Casimir inequalities for the spin-1 Heisenberg twisted AB₂ chain

Each cell n ∈ ℤ has spins aₙ, bₙ and cₙ of length 1 (ħ = 1), and

H = Σₙ [−aₙ·bₙ − cₙ·aₙ₊₁ + 2 (aₙ·cₙ + bₙ·aₙ₊₁)].

Bound the ground-state energy per cell, e, in exact rationals by adding angular momenta.

Bounds and percentage ranges are rounded outwards (lower ends down, upper ends up). The gap and percentages come from the printed bounds.

Averaged over n, let x = ⟨aₙ·bₙ + cₙ·aₙ₊₁⟩/2 and y = ⟨aₙ·cₙ + bₙ·aₙ₊₁⟩/2, so that e = −2x + 4y. A block here is two groups of spins, with one coupling inside each and one between them. The pairs in a group of total length A add up to [A(A + 1) − Σs(s + 1)]/2, and groups of lengths A ≥ B have a scalar product in [−B(A + 1), AB]. A block's lowest level, averaged over its images under the lattice's symmetries, is a linear inequality on the means, and a linear program combines these.

Single bonds give x ≤ 1 and y ≥ −2, so e ≥ −2 − 8 = −10.

Blocks of three spins:
- a₂·(b₁ + c₂) ≥ −1×(2 + 1), so y ≥ −3/2 (the last optimum had −2).
Then e = −2x + 4y ≥ −2 − 6 = −8. An optimal point is x = 1, y = −3/2. Such blocks of four, five or six gain nothing in x and y alone.

All two-group blocks of up to six among seven consecutive spins (ordered a₁, b₁, c₁, a₂, …), with 12 unknowns, stay at −8.

From above, take products of blocks in which two groups at full length are coupled to their least total spin. The projection theorem gives the moments, and a bond between blocks has their product. Periods of 1, 2 and 3 cells were searched.
- Single spins, repeated every two cells: point a₁, b₁, c₂ up and c₁, a₂, b₂ down. Then x = 1 and y = −1, so e ≤ −6.
- Pairs: nothing lower was found.
- Up to five spins, repeated every two cells: couple b₁ + c₂ (spin 2) with a₂ to total spin 1, pointing down, so that, for example, ⟨b₁·a₂⟩ = −3/2, ⟨bᶻ₁⟩ = −3/4 and ⟨aᶻ₂⟩ = 1/2; likewise b₂ + c₃ with a₃, pointing up. Then x = 3/8 and y = −3/2, so e ≤ −27/4 = −6.75.

Numerically, locally translation-invariant density matrices on 7 spins certify e ≥ −7.570 (0.4 s for the best cluster tried), and a matrix-product state of bond dimension 32 certifies e ≤ −7.419 (1 s). The gap between the rational bounds −8 and −27/4 is 1.25, about 17% of |e| ≈ 7.419. By the numerical bounds, the rational lower bound's own error is 34 to 47% of that gap.

The matrix-product state has x = 0.824 and y = −1.443 (uncertified). Its excess over −8, which includes its own error, is the sum of each inequality's slack times its multiplier:

inequality | slack | multiplier | product
x ≤ 1 | 0.176 | 2 | 0.352
y ≥ −3/2 | 0.057 | 4 | 0.228

These products, from the rounded means, add up to 0.580.